Supersymmetric fermions on a graph of six sites and eleven bonds

Spinless fermions may not occupy both ends of a bond, and the bonds are 1–2, 1–3, 1–4, 2–4, 2–5, 3–4, 3–5, 3–6, 4–5, 4–6, 5–6. Pᵢ projects on the states with all neighbours of i empty, and H = Σᵢ λᵢ²Pᵢ + Σ λᵢλⱼ(Pᵢc†ᵢcⱼPⱼ + h.c.), the second sum over bonds. Find the lowest eigenvalue E₀, and the particle numbers N at which it occurs, for
  (a) λ = (1, 1, 3, 3, 1, 1)
  (b) λ = (2, 2, 2, 2, 2, 1)
  (c) λ = (1, 1, 1, 1, 1, 1)
  (d) λ = (1, 1, 3, 1, 3, 3)

(a) Q = Σ λᵢcᵢPᵢ has Q² = 0 and QQ† + Q†Q = H. So H ≥ 0, and Q pairs every state of positive energy with one of the other parity. Counting configurations by N gives Witten's index 1 − 6 + 4 = −1, so E₀ = 0. With kets listing the occupied sites, created in ascending order, Q|i⟩ = λᵢ|∅⟩ and
  Q|15⟩ = −|1⟩ + |5⟩; Q|16⟩ = −|1⟩ + |6⟩; Q|23⟩ = −3|2⟩ + |3⟩; Q|26⟩ = −|2⟩ + |6⟩
On N = 1 to 2, Q has the ranks 1, 4, whatever the λ, as rescaling each ket by the product of its λᵢ shows. A sector has as many zero-energy states as configurations, minus the ranks of Q into it and out of it. At N = 1 the number of zero-energy states is 6 − 1 − 4 = 1, namely 3|1⟩ + 3|2⟩ + 9|3⟩ − 13|4⟩ + 3|5⟩ + 3|6⟩. On that state Q gives the coefficients 3 + 3 + 27 − 39 + 3 + 3 on |∅⟩, and Q† gives −3 + 3 on |15⟩, −3 + 3 on |16⟩, −9 + 9 on |23⟩, −3 + 3 on |26⟩. All these sums vanish. So E₀ = 0, and it occurs only at N = 1.

(b) Now
  Q|15⟩ = −2|1⟩ + 2|5⟩; Q|16⟩ = −|1⟩ + 2|6⟩; Q|23⟩ = −2|2⟩ + 2|3⟩; Q|26⟩ = −|2⟩ + 2|6⟩
On N = 1 to 2, Q has the ranks 1, 4. At N = 1 the number of zero-energy states is 6 − 1 − 4 = 1, namely 4|1⟩ + 4|2⟩ + 4|3⟩ − 17|4⟩ + 4|5⟩ + 2|6⟩. On that state Q gives the coefficients 8 + 8 + 8 − 34 + 8 + 2 on |∅⟩, and Q† gives −8 + 8 on |15⟩, −4 + 4 on |16⟩, −8 + 8 on |23⟩, −4 + 4 on |26⟩. All these sums vanish. So E₀ = 0, and it occurs only at N = 1.

(c) Now
  Q|15⟩ = −|1⟩ + |5⟩; Q|16⟩ = −|1⟩ + |6⟩; Q|23⟩ = −|2⟩ + |3⟩; Q|26⟩ = −|2⟩ + |6⟩
On N = 1 to 2, Q has the ranks 1, 4. At N = 1 the number of zero-energy states is 6 − 1 − 4 = 1, namely |1⟩ + |2⟩ + |3⟩ − 5|4⟩ + |5⟩ + |6⟩. On that state Q gives the coefficients 1 + 1 + 1 − 5 + 1 + 1 on |∅⟩, and Q† gives −1 + 1 on |15⟩, −1 + 1 on |16⟩, −1 + 1 on |23⟩, −1 + 1 on |26⟩. All these sums vanish. So E₀ = 0, and it occurs only at N = 1.

(d) Now
  Q|15⟩ = −3|1⟩ + |5⟩; Q|16⟩ = −3|1⟩ + |6⟩; Q|23⟩ = −3|2⟩ + |3⟩; Q|26⟩ = −3|2⟩ + |6⟩
On N = 1 to 2, Q has the ranks 1, 4. At N = 1 the number of zero-energy states is 6 − 1 − 4 = 1, namely |1⟩ + |2⟩ + 3|3⟩ − 29|4⟩ + 3|5⟩ + 3|6⟩. On that state Q gives the coefficients 1 + 1 + 9 − 29 + 9 + 9 on |∅⟩, and Q† gives −3 + 3 on |15⟩, −3 + 3 on |16⟩, −3 + 3 on |23⟩, −3 + 3 on |26⟩. All these sums vanish. So E₀ = 0, and it occurs only at N = 1.